Quantum Max Cut on a graph with 7 vertices and 9 edges

On 7 qubits, hᵢⱼ = (1 − SWAPᵢⱼ)/2 projects on a singlet. Bound the top eigenvalue λ of Σ hᵢⱼ over the 9 edges 1–2, 1–3, 2–3, 3–4, 3–5, 3–6, 3–7, 4–5, 6–7.

Bounds are rounded outwards (lower ones down, upper ones up). Percentages come from the printed bounds.

Any state's score bounds λ from below. A maximum cut, {1,2,4,5,6,7} | {3}, misses 1–2, 4–5, 6–7, and scores 6/2 as a product state. Singlets on the matching 1–3, 4–5, 6–7 leave 1/4 on the other edges, and score 3 + 6/4 = 4.5.

From above, a star of d edges has Σh ≤ (d+1)/2, so the positive parts of 2⟨h⟩ − 1 form a fractional matching. Its dual, yᵢ + yⱼ ≥ 1 with y = 1/2 on every vertex, gives λ ≤ (9 + 3.5)/2 = 6.25.

Squares of Hermitian operators are nonnegative, and expand by h² = h and {hᵢⱼ, hᵢₖ} = (hᵢⱼ + hᵢₖ − hⱼₖ)/2. Images are under the 48 symmetries generated by (6 7), (4 5), (4 6)(5 7), (1 2) and (1 4)(2 5).
  (3 − 2(h₁₂ + h₁₃ + h₂₃))² = 9 − 6(h₁₂ + h₁₃ + h₂₃), weight 1, 3 images
The weighted sum is ≥ 0, with constant 3×9 = 27. Each coefficient of −h should reach 6:
  1–2, 4–5, 6–7: 6
  1–3, 2–3, 3–4, 3–5, 3–6, 3–7: 6
So λ ≤ 27/6 = 4.5.

The matching state attains this, so λ = 4.5 exactly, and the stars are 39% off. At level k of a hierarchy, a semidefinite program finds the best sum of squares of degree-k polynomials in Paulis or swaps:
  Pauli level 1 (3 moments): λ ≤ 5.6251, 25% off
  swap level 1 (10 moments): λ ≤ 4.50001, <0.001% off

Total spin 7/2 scores 0. For each lower total spin S, the top eigenvalue, and its bound from swap level 1 with ⟨hS²⟩ = S(S+1)⟨h⟩ imposed:
  S = 5/2, irrep [6,1], dimension 7 − 1 = 6: 3.5; bound 3.501
  S = 3/2, irrep [5,2], dimension 21 − 7 = 14: 4; bound 4.123
  S = 1/2, irrep [4,3], dimension 35 − 21 = 14: 4.5; bound 4.501
Only S = 1/2 has a bound reaching λ.